How a potential on Si1 polarizes the rest of silabenzene

Silabenzene, C₅H₆Si, is the planar ring SiH–CH–CH–CH–CH–CH, numbered 1 to 6 in that order. The ring atoms lie on a circle in the yz plane, with z pointing from its centre to Si1 and numbers increasing from +z towards +y, and outside bonds are radial. Its bonds, and their symmetric copies, are Si1–C2 = 1.77, C2–C3 = 1.40, C3–C4 = 1.40, Si–H = 1.48 and C–H = 1.09 Å. Ĥ is the Coulomb Hamiltonian of 6 π electrons (44 more are frozen) in 6 orbitals: π₁² π₂² π₃² of Hartree–Fock (RHF) in cc-pVDZ, and the 3 virtual π combinations closest to the STO-3G space. Its rounded integrals define a finite-basis problem, not the continuum one. Energies are in Eh, with totals counted from E(RHF) = −481.729 Eh. The Fock levels are π₁ −0.470 (25% on C4), π₂ −0.344 (28% each on C2 and C6), π₃ −0.280 (33% on Si1), π₄ 0.207 (52% on Si1), π₅ 0.238 (28% each on C3 and C5) and π₆ 0.434 (25% on C4). Percentages are uncertified weights of orbitals on atoms and, below, of vectors in excitations i → a of the RHF determinant (only the largest are listed).

ψ is the lowest of 95 ¹A₁ states (in C₂v), with energy E₀. Let O_b be the number of π electrons on atom b, in Löwdin-orthogonalized projections of the valence STO-3G functions. Adding −εO_a to Ĥ, where a is Si1, changes ⟨O_b⟩ by εR_b to first order. Bound R_b, first when b is C4. Bounds are rounded outwards. Widths are taken from the printed bounds; other table entries, intermediate steps and diagnostics use unrounded values.

As an exception, the self-response's ratio to the uncoupled one comes from the printed numbers. Its range is rounded outwards.

R_b = 2⟨f|K⁻¹|g⟩, where K = Ĥ − E₀, and f and g are the parts of O_aψ and O_bψ orthogonal to ψ. An untimed diagonalization, then verified, supplies ψ and the gap in K ⪰ Δ for each symmetry in which f has a part:
symmetry | states | lowest state | Δ | f consists of | ‖f‖ | ‖g‖ | ⟨f, g⟩
¹A₁ | 94 | 82% π₃ → π₄ | 0.321 | 66% π₃ → π₄ and 15% π₁ → π₄ | 0.606 | 0.6075 | −0.0441

For any x and y, with residuals r = f − Kx and s = g − Ky, J = ⟨f, y⟩ + ⟨x, s⟩ is off by ⟨r|K⁻¹|s⟩. As ‖2K⁻¹ − 1/Δ‖ ≤ 1/Δ, R_b lies in 2J + (⟨r, s⟩ ± ‖r‖‖s‖)/Δ (Barnsley–Robinson). With x = y = 0 this is (−0.04406 ± 0.6060×0.6075)/0.321 ≈ [−1.29, 1.01]. Taking x = f/ω, with f's mean excitation energy ω = 0.382, and y likewise, gives −0.3938 + (−0.01269 ± 0.1601×0.1495)/0.321 ≈ [−0.51, −0.35]. Later rows make J stationary in larger spaces: the span of O_cψ over all atoms c, or excitations of the determinant. Widths are relative to the uncertified R_b = −0.457.
x and y | dimension | ms | 2J | centre shift | ± | R_b | relative width | R_a
x = y = 0 | 0 | 0.5 | 0 | −0.137 | 1.147 | [−1.29, 1.01] | 503% | [0.00, 2.29]
x ∝ f, y ∝ g | 1 | 0.6 | −0.394 | −0.04 | 0.075 | [−0.51, −0.35] | 35% | [1.92, 2.09]
span of all O_cψ | 3 | 0.9 | −0.4 | −0.048 | 0.063 | [−0.52, −0.38] | 31% | [1.94, 2.09]
singles | 5 | 0.8 | −0.378 | −0.102 | 0.439 | [−0.92, −0.04] | 193% | [1.67, 2.75]
up to doubles | 30 | 0.9 | −0.417 | −0.062 | 0.297 | [−0.78, −0.18] | 131% | [1.81, 2.55]
up to triples | 63 | 1 | −0.4539 | −0.0081 | 0.0189 | [−0.481, −0.443] | 8.3% | [2.013, 2.066]
up to quadruples | 88 | 0.9 | −0.4576 | 0.0003 | 0.006 | [−0.464, −0.451] | 2.8% | [2.020, 2.037]
up to quintuples | 93 | 0.9 | −0.457435 | −0.000062 | 0.000062 | [−0.45756, −0.45743] | 0.028% | [2.02300, 2.02324]

The 3 vectors made from the correlated ψ give an interval 4.3 times narrower than the 30 excitations of the determinant.

For all atoms, beside the uncertified sum over uncoupled RHF orbitals:
b | bonds from Si1 | ⟨f, g⟩ | uncoupled | x ∝ f, y ∝ g | span of all O_cψ | up to quintuples | first of all the trial spaces to fix the sign
Si1 | 0 | 0.3672 | 1.802 | [1.92, 2.09] | [1.94, 2.09] | [2.02300, 2.02324] | x ∝ f, y ∝ g
C2, C6 | 1 | −0.1662 | −0.700 | [−0.91, −0.79] | [−0.908, −0.809] | [−0.86729, −0.86716] | x ∝ f, y ∝ g
C3, C5 | 2 | 0.0047 | 0.013 | [0.01, 0.13] | [0.025, 0.124] | [0.084383, 0.084453] | x ∝ f, y ∝ g
C4 | 3 | −0.0441 | −0.429 | [−0.51, −0.35] | [−0.52, −0.38] | [−0.45756, −0.45743] | x ∝ f, y ∝ g

The signs provably alternate with the number of bonds. By the best bounds on R_a, the self-response is 1.12 to 1.13 times the uncoupled one.